Temple's bound for Li₄H₅¹⁶⁺ as a centred tetrahedron with a larger concentric tetrahedron

Nucleus 1 (charge 1) is at the origin; nuclei 2–5 (charge 3) are 0.64 from the origin along (1,1,1), (1,−1,−1), (−1,1,−1) and (−1,−1,1); nuclei 6–9 (charge 1) are 1.28 from the origin along (1,1,1), (1,−1,−1), (−1,1,−1) and (−1,−1,1). They are held fixed. An electron in ℝ³, at distances r₁, …, r₉ from them, has H = −½Δ − 1/r₁ − 3/r₂ − 3/r₃ − 3/r₄ − 3/r₅ − 1/r₆ − 1/r₇ − 1/r₈ − 1/r₉ in atomic units. We enclose its ground energy E from a trial function's mean ⟨H⟩ and variance σ².

Bounds are rounded outwards (lower ones down, upper ones up), and gaps come from the printed numbers. Each basis's ⟨H⟩ and Eckart's numerator are rounded up, and ρ and Eckart's denominator down.

The point group Td makes the sites within {2–5} and {6–9} equivalent. The distances, which the sums use unrounded, are
site | to 1 | to 2–5 | to 6–9 | others' charge/distance, summed | ⟨H⟩ in its 1s orbital
1 | – | 0.64 (×4) | 1.28 (×4) | 21.9 | −13.3
2 | 0.64 | 1.05 (×3) | 0.64, 1.61 (×3) | 13.6 | −17.8
6 | 1.28 | 0.64, 1.61 (×3) | 2.09 (×3) | 12.5 | −10.1

The ground state has no node, so the group leaves it unchanged, and all trial functions below are invariant too. If ρ is at most the next level of that symmetry, then ⟨(H−E)(H−ρ)⟩ ≥ 0, so E ≥ ⟨H⟩ − σ²/(ρ − ⟨H⟩) once ⟨H⟩ < ρ. Birman–Schwinger with N Sturmian shells on each of the 9 sites and a bounded tail certifies these floors under the first three such levels:
N | lowest | second | third | time
2 | −29.8 | −22.2 | −20.8 | 30 ms
4 | −21.4 | −14.1 | −11.9 | 30 ms
6 | −20.8 | −12.7 | −9.77 | 50 ms
8 | −20.7 | −12.5 | −9.26 | 70 ms
12 | −20.6 | −12.5 | −9.09 | 0.2 s
20 | −20.56 | −12.45 | −9.048 | 4.9 s
So take ρ = −12.5.

As a first trial function u, add up
5e^(−0.8r₁²) + 10e^(−4r₁²) + e^(−25r₁²);
−e^(−0.8rᵢ²) + 4e^(−4rᵢ²) + 5e^(−25rᵢ²) for i = 2–5.
With T = −½Δ and V = T − H, normalized u has ⟨T⟩ = 3.85, ⟨V⟩ = 24.32, ‖Tu‖² = 50.8, 2⟨Tu,Vu⟩ = 261.4 and ⟨V²⟩ = 645.7. So ⟨H⟩ is in [−20.48, −20.47] and σ² = ‖Hu‖² − ⟨H⟩² ≈ 50.8 − 261.4 + 645.7 − 419.3, from unrounded integrals, is at most 16.0, which gives E ≥ −20.48 − 16.0/7.97 ≥ −22.5.

Now give each site Gaussians with exponents 0.2×2.5ʲ, j = 0–31 for s, 1–10 for p, 1–6 for d and 2–4 for f, and keep their combinations of that symmetry; the interval integrals take 28 s. Temple uses the Ritz vector, and Lehmann's bound is Temple's maximized over the basis, which grows in j or in angular momentum, whichever gives the smaller σ². The split is the percentage of σ² within 0.04 of a site, from 0.04 to 0.4, and beyond 0.4 (uncertified).
basis | size | ⟨H⟩ | σ² ≤ | split | Temple | Lehmann | its gap/(−E)
s, j≤3 | 12 | −20.17 | 20.1 | 36/55/9 | −22.8 | −22.1 | 9.4%
s, j≤6 | 21 | −20.528 | 12.9 | 83/16/1 | −22.14 | −21.53 | 4.9%
s, j≤10 | 33 | −20.539 | 3.02 | 81/16/3 | −20.92 | −20.88 | 1.7%
s, j≤15 | 48 | −20.5395 | 0.821 | 34/56/10 | −20.642 | −20.609 | 0.34%
sp, j≤15 | 68 | −20.5492 | 0.315 | 84/13/3 | −20.589 | −20.585 | 0.17%
sp, j≤20 | 83 | −20.54925 | 0.0847 | 40/50/10 | −20.5598 | −20.5575 | 0.040%
spd, j≤20 | 95 | −20.54982 | 0.0294 | 90/6/4 | −20.5535 | −20.5533 | 0.017%
spd, j≤25 | 110 | −20.549823 | 0.00615 | 54/25/21 | −20.55059 | −20.55042 | 0.0029%
spdf, j≤25 | 125 | −20.549847 | 0.00331 | 82/12/6 | −20.55026 | −20.55025 | 0.0020%
spdf, j≤31 | 143 | −20.5498470 | 0.000827 | 28/46/26 | −20.549950 | −20.549939 | 0.00045%
In the last row Temple's bound is 0.000827/8.05 ≈ 0.00010 under ⟨H⟩, and beats the Sturmian floor −20.56.

Raising the top exponent from 1.8×10⁷ to 1.8×10⁹ divides σ² by 4.8 and lifts Temple's bound by 0.0029, while the unrounded ⟨H⟩ moves by less than 10⁻⁹. A missing cusp costs variance in proportion to (charge × ψ)² at the site. The best ψ has |ψ| = 1.4 at {1}, |ψ| = 1.3 at {2–5} and |ψ| = 0.088 at {6–9}, which, counting every site, predicts shares of 3%, 97% and <1%; within 0.04 of the sites, the row spd, j≤20 has 5%, 95% and <1%. In the row s, j≤6, Lehmann's vector cuts Temple's error, measured from −20.5498470, 1.6-fold although only 80% of it is the wanted state; 19% is the last row's second Ritz state, at −12.4.

Leaving out some of the 143 functions moves the two unrounded bounds as follows:
left out | ⟨H⟩ rises by | Lehmann falls by
j>10 | 4.9×10⁻⁵ | 0.19
exponents up to 0.5 | 5.5×10⁻⁷ | −2.4×10⁻⁶
p | 0.0020 | 0.010
d | 8.3×10⁻⁵ | 0.00092
f | 2.4×10⁻⁵ | 0.00017
those on {1} | 0.0096 | 0.030
those on {2–5} | 0.25 | 0.62
those on {6–9} | 0.00022 | 0.0012

The second level's floor from N = 2, −22.2, is under E itself and can't serve as ρ. With ρ = −14.1 from N = 4, Temple's last gap would be 0.00013 in place of 0.00010. Ignoring symmetry, ρ couldn't exceed the first excited level, about −16.88 (uncertified), which would widen the gap at least 2.1-fold. Lehmann's method with two levels under ρ = −9.05 gives E ≥ −20.549912. Its floor for the second level of this symmetry, with the second Ritz value, puts that level in [−12.44223, −12.44178], which is [8.10761, 8.10814] above E. By Eckart's inequality, at most (⟨H⟩ − E)/(ρ − E) ≤ 6.5×10⁻⁵/8.04 ≤ 8.1×10⁻⁶ of the last Ritz vector's squared norm lies outside the true state. Altogether −20.549912 ≤ E ≤ −20.549847.